C₂¹⁰⁺ at a bond length of 0.3: a two-sided bound from Temple's inequality, with a James–Coolidge function

Electrons 1 and 2 move around two fixed nuclei on the z axis: A, of charge 6, at z = −0.15, and B, of charge 6, at z = 0.15. Electron 1's distances from them are a₁ and b₁, electron 2's are a₂ and b₂, u is the distance between the electrons, and ∇ acts on the coordinates of both. E is the ground-state energy. In atomic units, without the constant Coulomb energy between A and B,
  H = −∇²/2 + V, with V = −6/a₁ − 6/a₂ − 6/b₁ − 6/b₂ + 1/u.
The task is to bound E from both sides, without a basis set. Proved bounds are rounded outwards at each step, starting from unrounded values, and the window comes from the printed bounds.

Use the prolate spheroidal coordinates λ₁ = (a₁ + b₁)/0.3 and μ₁ = (a₁ − b₁)/0.3, let p₁ = λ₁² − μ₁², and likewise for electron 2, so that V = 1/u − 80λ₁/p₁ − 80λ₂/p₂. The ground state is unique and positive, so it is a function of λ₁, μ₁, λ₂, μ₂ and u that is symmetric in 1 and 2, and even when μ₁ and μ₂ both change sign. With Δ = ∇²,
  |∇λ₁|² = 400(λ₁² − 1)/(9p₁), |∇μ₁|² = 400(1 − μ₁²)/(9p₁), |∇u|² = 2, Δλ₁ = 800λ₁/(9p₁), Δμ₁ = −800μ₁/(9p₁), Δu = 4/u,
  ∇λ₁·∇u = (λ₁(p₁ − λ₂² − μ₂² + 400u²/9) + 2λ₂μ₁μ₂)/(2up₁),
  ∇μ₁·∇u = −(μ₁(−p₁ − λ₂² − μ₂² + 400u²/9) + 2λ₁λ₂μ₂)/(2up₁),
and likewise with 1 and 2 exchanged. The other products of gradients are 0.

Let E₁ be the next level among states of this form. On these states (H − E)(H − E₁) ≥ 0, as no level lies between. For a trial state with mean ⟨H⟩ < E₁ and variance σ² = ⟨H²⟩ − ⟨H⟩², that gives
  ⟨H⟩ − σ²/(E₁ − ⟨H⟩) ≤ E ≤ ⟨H⟩ (Temple's inequality).
E₁ may be replaced by a proved lower bound that is still above ⟨H⟩, but not by a variational estimate, which is too high. So first bound E₁ from below.

Leaving out the repulsion can only lower each level, and leaves sums of two orbital energies. The two orbitals have opposite angular momenta about the axis, and a larger angular momentum costs more. The lowest such state of this form is 1σg², and every other is at least as high as 1σg2σg, 1σu² or 1πu².

To bound the orbital energies from below, let T = (k² − ∇²)/2 for one electron, and let −U be its attraction to the nuclei. By the Birman–Schwinger principle, it has as many levels below −k²/2 as kT⁻¹U has eigenvalues above k. For one nucleus of charge Z, that operator's eigenvalues are Z/n, and its eigenfunctions are the Sturmians of shell n, which are hydrogen-like orbitals that all have the exponent k. Keep the shells n ≤ N on each nucleus, and raise its other eigenvalues to Z/(N + 1). The result is the constant 12/(N + 1) plus an operator of finite rank, whose eigenvalues come from the Sturmians' overlaps, such as (1 + kR) exp(−kR) for two 1s Sturmians a distance R apart. Solving for k, separately for each parity in x, y and z, gives these lower bounds:
  orbital | N = 1 | N = 2 | N = 3
  1σg | −46.54 | −42.80 | −42.11
  2σg | −18.01 | −14.49 | −13.78
  1σu | −32.75 | −25.97 | −24.48
  1πu | −18.01 | −16.08 | −15.85
Those for N = 3 were verified in interval arithmetic. They give −55.89 for 1σg2σg, −48.96 for 1σu² and −31.70 for 1πu², which proves E₁ ≥ −55.89.

Now take ψ = P exp(−S), with P a polynomial and S = α(λ₁ + λ₂). Then
  Hψ = (WP + ∇S·∇P − ΔP/2) exp(−S), with W = V + ΔS/2 − |∇S|²/2.
If every term of P has a factor 1 + u/2 or u², the pole 1/u cancels. The variance is the mean square of Hψ/ψ − ⟨H⟩, the deviation of the local energy. The tables of regions show where that is large, but do not steer the search. Each round screens the unused terms in a fixed list of 42, with rough integrals and exponents. It shortlists the three that look best and, at random, up to three that look poorer, optimizes these more accurately, and keeps whichever gives the least σ². From round 4 on, it also keeps the runner-up, not counting near-ties, if that cuts σ² by a further 12% or so. For each state that is kept, P is optimized again after S is rounded. These rounds are only computed, and the last state is then treated rigorously.

Start with S = 1.3(λ₁ + λ₂) and P = 1 + u/2.
Then ⟨H⟩ ≈ −77.8 and σ² ≈ 220. Temple's correction is about 220/22 ≈ 10.

Round 1. Of five regions, which may overlap, these have the largest shares of the variance:
  region | probability | share of σ² | mean deviation there
  u < 0.2 | 22% | 35% | 3
  an electron within 0.05 of a nucleus | 5% | 56% | −35
  μ₁μ₂ < −0.4 | 9% | 24% | −15
With the parameters that minimize σ² for each shortlisted term:
  term | its coefficient | ⟨H⟩ | σ²
  (1 + u/2)(λ₁μ₁² + λ₂μ₂²) | 0.37 | −78.79 | 39.6
  u²(μ₁⁴ + μ₂⁴) | 1.2 | −78.26 | 144
  (1 + u/2)(λ₁μ₂² + λ₂μ₁²) | 0.19 | −78.95 | 34.8
  u²(λ₁ + λ₂) | 0.39 | −77.56 | 208
  (1 + u/2)(μ₁² + μ₂²) | 0.40 | −79.10 | 6.40
Keep (1 + u/2)(μ₁² + μ₂²). Rounded, S = 1.25(λ₁ + λ₂) and P = (1 + u/2)(1 + 0.4(μ₁² + μ₂²)).
Then ⟨H⟩ ≈ −79.10 and σ² ≈ 6.4. Temple's correction is about 6.4/23 ≈ 0.28.

Round 2. Of five regions, which may overlap, these have the largest shares of the variance:
  region | probability | share of σ² | mean deviation there
  u < 0.2 | 19% | 40% | −1.5
  an electron within 0.05 of a nucleus | 6% | 35% | within ±0.5
  μ₁μ₂ > 0.4 | 11% | 27% | −1.3
With the parameters that minimize σ² for each shortlisted term:
  term | its coefficient | ⟨H⟩ | σ²
  (1 + u/2)(λ₁μ₁²μ₂² + λ₂μ₁²μ₂²) | 0.043 | −79.11 | 4.08
  (1 + u/2)(μ₁⁴μ₂² + μ₁²μ₂⁴) | 0.064 | −79.11 | 3.26
  u²(λ₁² + λ₂²) | −0.016 | −79.12 | 5.78
  μ₁²μ₂²(1 + u/2) | 0.13 | −79.11 | 3.78
  (1 + u/2)(μ₁³μ₂ + μ₁μ₂³) | no gain (meaning under about 1%)
Keep (1 + u/2)(μ₁⁴μ₂² + μ₁²μ₂⁴). Rounded, S = 1.25(λ₁ + λ₂) and P = (1 + u/2)(1 + 0.37(μ₁² + μ₂²) + 0.06(μ₁⁴μ₂² + μ₁²μ₂⁴)).
Then ⟨H⟩ ≈ −79.11 and σ² ≈ 3.3. Temple's correction is about 3.3/23 ≈ 0.14.

Round 3. Of five regions, which may overlap, these have the largest shares of the variance:
  region | probability | share of σ² | mean deviation there
  u < 0.2 | 19% | 37% | −1.1
  an electron over 0.3 from both nuclei | 25% | 30% | 0.9
  μ₁μ₂ > 0.4 | 11% | 18% | −0.8
With the parameters that minimize σ² for each shortlisted term:
  term | its coefficient | ⟨H⟩ | σ²
  u²(λ₁ + λ₂) | −0.074 | −79.13 | 2.19
  u³ | −0.48 | −79.13 | 2.37
  u²(λ₁μ₂² + λ₂μ₁²) | −0.042 | −79.11 | 3.06
  (1 + u/2)(λ₁μ₁²μ₂² + λ₂μ₁²μ₂²) | 0.0096 | −79.11 | 3.21
  u² | −0.44 | −79.13 | 1.84
Keep u². Rounded, S = 1.23(λ₁ + λ₂) and P = (1 + u/2)(1 + 0.37(μ₁² + μ₂²) + 0.06(μ₁⁴μ₂² + μ₁²μ₂⁴)) − 0.4u².
Then ⟨H⟩ ≈ −79.13 and σ² ≈ 1.9. Temple's correction is about 1.9/23 ≈ 0.083.

Round 4. Of five regions, which may overlap, these have the largest shares of the variance:
  region | probability | share of σ² | mean deviation there
  u < 0.2 | 20% | 30% | −0.4
  an electron within 0.05 of a nucleus | 6% | 26% | −0.2
  an electron over 0.3 from both nuclei | 25% | 26% | 0.6
With the parameters that minimize σ² for each shortlisted term:
  term | its coefficient | ⟨H⟩ | σ²
  μ₁μ₂u² | −0.11 | −79.13 | 1.80
  (1 + u/2)(μ₁⁴ + μ₂⁴) | 0.016 | −79.13 | 1.61
  μ₁μ₂u³ | no gain
  u²(λ₁μ₂² + λ₂μ₁²) | −0.040 | −79.13 | 1.65
One more, within 2% of the best, is left out of the table.
The table's best two together give σ² ≈ 1.39.
Keep (1 + u/2)(μ₁⁴ + μ₂⁴) and u²(λ₁μ₂² + λ₂μ₁²). Rounded, S = 1.22(λ₁ + λ₂) and P = (1 + u/2)(1 + 0.36(μ₁² + μ₂²) + 0.06(μ₁⁴μ₂² + μ₁²μ₂⁴) + 0.017(μ₁⁴ + μ₂⁴)) − 0.5u² − 0.04u²(λ₁μ₂² + λ₂μ₁²).
Then ⟨H⟩ ≈ −79.13 and σ² ≈ 1.4. Temple's correction is about 1.4/23 ≈ 0.061.

Round 5. Of five regions, which may overlap, these have the largest shares of the variance:
  region | probability | share of σ² | mean deviation there
  u < 0.2 | 20% | 20% | −0.3
  an electron over 0.3 from both nuclei | 24% | 30% | 0.6
  μ₁μ₂ < −0.4 | 13% | 23% | −1.1
With the parameters that minimize σ² for each shortlisted term:
  term | its coefficient | ⟨H⟩ | σ²
  (1 + u/2)(λ₁μ₁²μ₂² + λ₂μ₁²μ₂²) | 0.024 | −79.132 | 1.18
  μ₁²μ₂²(1 + u/2) | 0.10 | −79.132 | 1.12
  u³ | 0.26 | −79.130 | 1.32
  u²(λ₁μ₁² + λ₂μ₂²) | no gain
  (1 + u/2)(λ₁μ₁μ₂ + λ₂μ₁μ₂) | −0.014 | −79.135 | 1.17
The table's best two together give σ² ≈ 0.909.
Keep μ₁²μ₂²(1 + u/2) and (1 + u/2)(λ₁μ₁μ₂ + λ₂μ₁μ₂). Rounded, S = 1.22(λ₁ + λ₂) and P = (1 + u/2)(1 + 0.34(μ₁² + μ₂²) + 0.02(μ₁⁴μ₂² + μ₁²μ₂⁴) + 0.03(μ₁⁴ + μ₂⁴) + 0.099μ₁²μ₂² − 0.014(λ₁μ₁μ₂ + λ₂μ₁μ₂)) − 0.5u² − 0.05u²(λ₁μ₂² + λ₂μ₁²).
Then ⟨H⟩ ≈ −79.136 and σ² ≈ 0.94. Temple's correction is about 0.94/23 ≈ 0.041.

Round 6. With the parameters that minimize σ² for each shortlisted term:
  term | its coefficient | ⟨H⟩ | σ²
  u²(μ₁² + μ₂²) | −0.24 | −79.137 | 0.778
  (1 + u/2)(λ₁³ + λ₂³) | −0.00089 | −79.138 | 0.812
  u²(μ₁³μ₂ + μ₁μ₂³) | no gain
  (1 + u/2)(λ₁μ₁³μ₂ + λ₂μ₁μ₂³) | 0.0074 | −79.136 | 0.871
  μ₁μ₂u³ | no gain
One more, within 2% of the best, is left out of the table.
The table's best two together give σ² ≈ 0.670.
Keep u²(μ₁² + μ₂²) and (1 + u/2)(λ₁³ + λ₂³). Rounded, S = 1.216(λ₁ + λ₂) and P = (1 + u/2)(1 + 0.34(μ₁² + μ₂²) + 0.02(μ₁⁴μ₂² + μ₁²μ₂⁴) + 0.03(μ₁⁴ + μ₂⁴) + 0.1μ₁²μ₂² − 0.015(λ₁μ₁μ₂ + λ₂μ₁μ₂) − 0.00091(λ₁³ + λ₂³)) − 0.4u² + 0.008u²(λ₁μ₂² + λ₂μ₁²) − 0.25u²(μ₁² + μ₂²).
Then ⟨H⟩ ≈ −79.139 and σ² ≈ 0.70. Temple's correction is about 0.70/23 ≈ 0.030.

Round 7. Of five regions, which may overlap, these have the largest shares of the variance:
  region | probability | share of σ² | mean deviation there
  u < 0.2 | 20% | 29% | −0.4
  an electron within 0.05 of a nucleus | 6% | 18% | −0.2
  an electron over 0.3 from both nuclei | 24% | 37% | 0.3
With the parameters that minimize σ² for each shortlisted term:
  term | its coefficient | ⟨H⟩ | σ²
  μ₁³μ₂³(1 + u/2) | no gain
  u²(μ₁⁴ + μ₂⁴) | no gain
  u³(λ₁ + λ₂) | 0.047 | −79.141 | 0.517
  u³ | 0.43 | −79.141 | 0.497
  (1 + u/2)(λ₁²μ₂² + λ₂²μ₁²) | −0.0023 | −79.140 | 0.646
One more, within 2% of the best, is left out of the table.
Keep u³. Rounded, S = 1.21(λ₁ + λ₂) and P = (1 + u/2)(1 + 0.345(μ₁² + μ₂²) + 0.02(μ₁⁴μ₂² + μ₁²μ₂⁴) + 0.03(μ₁⁴ + μ₂⁴) + 0.095μ₁²μ₂² − 0.015(λ₁μ₁μ₂ + λ₂μ₁μ₂) − 0.0015(λ₁³ + λ₂³)) − 0.66u² − 0.02u²(λ₁μ₂² + λ₂μ₁²) − 0.2u²(μ₁² + μ₂²) + 0.44u³.
Then ⟨H⟩ ≈ −79.140 and σ² ≈ 0.51. Temple's correction is about 0.51/23 ≈ 0.022.

Round 8. With the parameters that minimize σ² for each shortlisted term:
  term | its coefficient | ⟨H⟩ | σ²
  (1 + u/2)(λ₁μ₁²μ₂² + λ₂μ₁²μ₂²) | no gain
  (1 + u/2)(λ₁² + λ₂²) | −0.012 | −79.142 | 0.416
  (1 + u/2)(λ₁²μ₁μ₂ + λ₂²μ₁μ₂) | 0.0051 | −79.141 | 0.457
  u²(λ₁ + λ₂) | no gain
  u²(λ₁μ₁μ₂ + λ₂μ₁μ₂) | 0.030 | −79.141 | 0.464
Keep (1 + u/2)(λ₁² + λ₂²). Rounded, S = 1.2(λ₁ + λ₂) and P = (1 + u/2)(1 + 0.336(μ₁² + μ₂²) + 0.02(μ₁⁴μ₂² + μ₁²μ₂⁴) + 0.03(μ₁⁴ + μ₂⁴) + 0.09μ₁²μ₂² − 0.014(λ₁μ₁μ₂ + λ₂μ₁μ₂) + 0.0003(λ₁³ + λ₂³) − 0.0093(λ₁² + λ₂²)) − 0.57u² − 0.01u²(λ₁μ₂² + λ₂μ₁²) − 0.24u²(μ₁² + μ₂²) + 0.4u³.
Then ⟨H⟩ ≈ −79.142 and σ² ≈ 0.43. Temple's correction is about 0.43/23 ≈ 0.019.

Round 9. Of five regions, which may overlap, these have the largest shares of the variance:
  region | probability | share of σ² | mean deviation there
  u < 0.2 | 20% | 29% | −0.1
  an electron over 0.3 from both nuclei | 24% | 34% | 0.2
  μ₁μ₂ > 0.4 | 11% | 22% | 0.2
With the parameters that minimize σ² for each shortlisted term:
  term | its coefficient | ⟨H⟩ | σ²
  u²(λ₁ + λ₂) | 0.022 | −79.142 | 0.412
  (1 + u/2)(λ₁²μ₂² + λ₂²μ₁²) | −0.0041 | −79.142 | 0.341
  (1 + u/2)(λ₁μ₂² + λ₂μ₁²) | −0.013 | −79.142 | 0.368
  (1 + u/2)(λ₁ + λ₂) | 0.095 | −79.143 | 0.240
Keep (1 + u/2)(λ₁ + λ₂). Rounded, S = 1.23(λ₁ + λ₂) and P = (1 + u/2)(1 + 0.4(μ₁² + μ₂²) + 0.02(μ₁⁴μ₂² + μ₁²μ₂⁴) + 0.035(μ₁⁴ + μ₂⁴) + 0.11μ₁²μ₂² − 0.017(λ₁μ₁μ₂ + λ₂μ₁μ₂) + 0.004(λ₁³ + λ₂³) − 0.04(λ₁² + λ₂²) + 0.103(λ₁ + λ₂)) − 0.7u² − 0.0006u²(λ₁μ₂² + λ₂μ₁²) − 0.25u²(μ₁² + μ₂²) + 0.4u³.
Then ⟨H⟩ ≈ −79.143 and σ² ≈ 0.24. Temple's correction is about 0.24/23 ≈ 0.010.

Round 10. With the parameters that minimize σ² for each shortlisted term:
  term | its coefficient | ⟨H⟩ | σ²
  (1 + u/2)(λ₁²μ₁μ₂ + λ₂²μ₁μ₂) | 0.0057 | −79.144 | 0.203
  u⁴ | −0.41 | −79.144 | 0.219
  u²(λ₁μ₁μ₂ + λ₂μ₁μ₂) | 0.028 | −79.144 | 0.218
  (1 + u/2)(λ₁μ₂² + λ₂μ₁²) | no gain
  (1 + u/2)(λ₁μ₂⁴ + λ₂μ₁⁴) | no gain
  μ₁²μ₂²u² | −0.049 | −79.143 | 0.238
Keep (1 + u/2)(λ₁²μ₁μ₂ + λ₂²μ₁μ₂). Rounded, S = 1.23(λ₁ + λ₂) and P = (1 + u/2)(1 + 0.397(μ₁² + μ₂²) + 0.02(μ₁⁴μ₂² + μ₁²μ₂⁴) + 0.035(μ₁⁴ + μ₂⁴) + 0.11μ₁²μ₂² − 0.028(λ₁μ₁μ₂ + λ₂μ₁μ₂) + 0.0038(λ₁³ + λ₂³) − 0.04(λ₁² + λ₂²) + 0.102(λ₁ + λ₂) + 0.006(λ₁²μ₁μ₂ + λ₂²μ₁μ₂)) − 0.7u² + 0.004u²(λ₁μ₂² + λ₂μ₁²) − 0.26u²(μ₁² + μ₂²) + 0.48u³.
Then ⟨H⟩ ≈ −79.144 and σ² ≈ 0.21. Temple's correction is about 0.21/23 ≈ 0.0091.

Round 11. Of five regions, which may overlap, these have the largest shares of the variance:
  region | probability | share of σ² | mean deviation there
  u < 0.2 | 20% | 40% | −0.1
  an electron over 0.3 from both nuclei | 24% | 35% | −0.1
  μ₁μ₂ > 0.4 | 11% | 30% | within ±0.05
With the parameters that minimize σ² for each shortlisted term:
  term | its coefficient | ⟨H⟩ | σ²
  λ₁λ₂(1 + u/2) | −0.0066 | −79.144 | 0.185
  (1 + u/2)(λ₁²μ₁² + λ₂²μ₂²) | no gain
  u⁴ | −0.44 | −79.144 | 0.178
One more, within 2% of the best, is left out of the table.
Keep u⁴. Rounded, S = 1.23(λ₁ + λ₂) and P = (1 + u/2)(1 + 0.4(μ₁² + μ₂²) + 0.02(μ₁⁴μ₂² + μ₁²μ₂⁴) + 0.036(μ₁⁴ + μ₂⁴) + 0.11μ₁²μ₂² − 0.03(λ₁μ₁μ₂ + λ₂μ₁μ₂) + 0.0043(λ₁³ + λ₂³) − 0.043(λ₁² + λ₂²) + 0.11(λ₁ + λ₂) + 0.006(λ₁²μ₁μ₂ + λ₂²μ₁μ₂)) − 0.9u² + 0.01u²(λ₁μ₂² + λ₂μ₁²) − 0.28u²(μ₁² + μ₂²) + u³ − 0.45u⁴.
Then ⟨H⟩ ≈ −79.144 and σ² ≈ 0.18. Temple's correction is about 0.18/23 ≈ 0.0078.
One more round still finds a gain, but only 11 rounds were planned, so stop here.

For the last state kept, Neumann's expansion of 1/u reduces the integrals to one dimension, where they were enclosed in interval arithmetic. One term of (Hψ)² has a factor 1/u², which that expansion can't treat. It is the square of a vector's component along the line between the electrons, and where they are close it was bounded by the whole vector's square, which adds a little to the variance. The result is ⟨H⟩ ≈ −79.143799 and σ² ≤ 0.185. Temple's correction is at most 0.185/23.2 ≤ 0.00798, which proves −79.15178 ≤ E ≤ −79.14379, a window of 0.0080.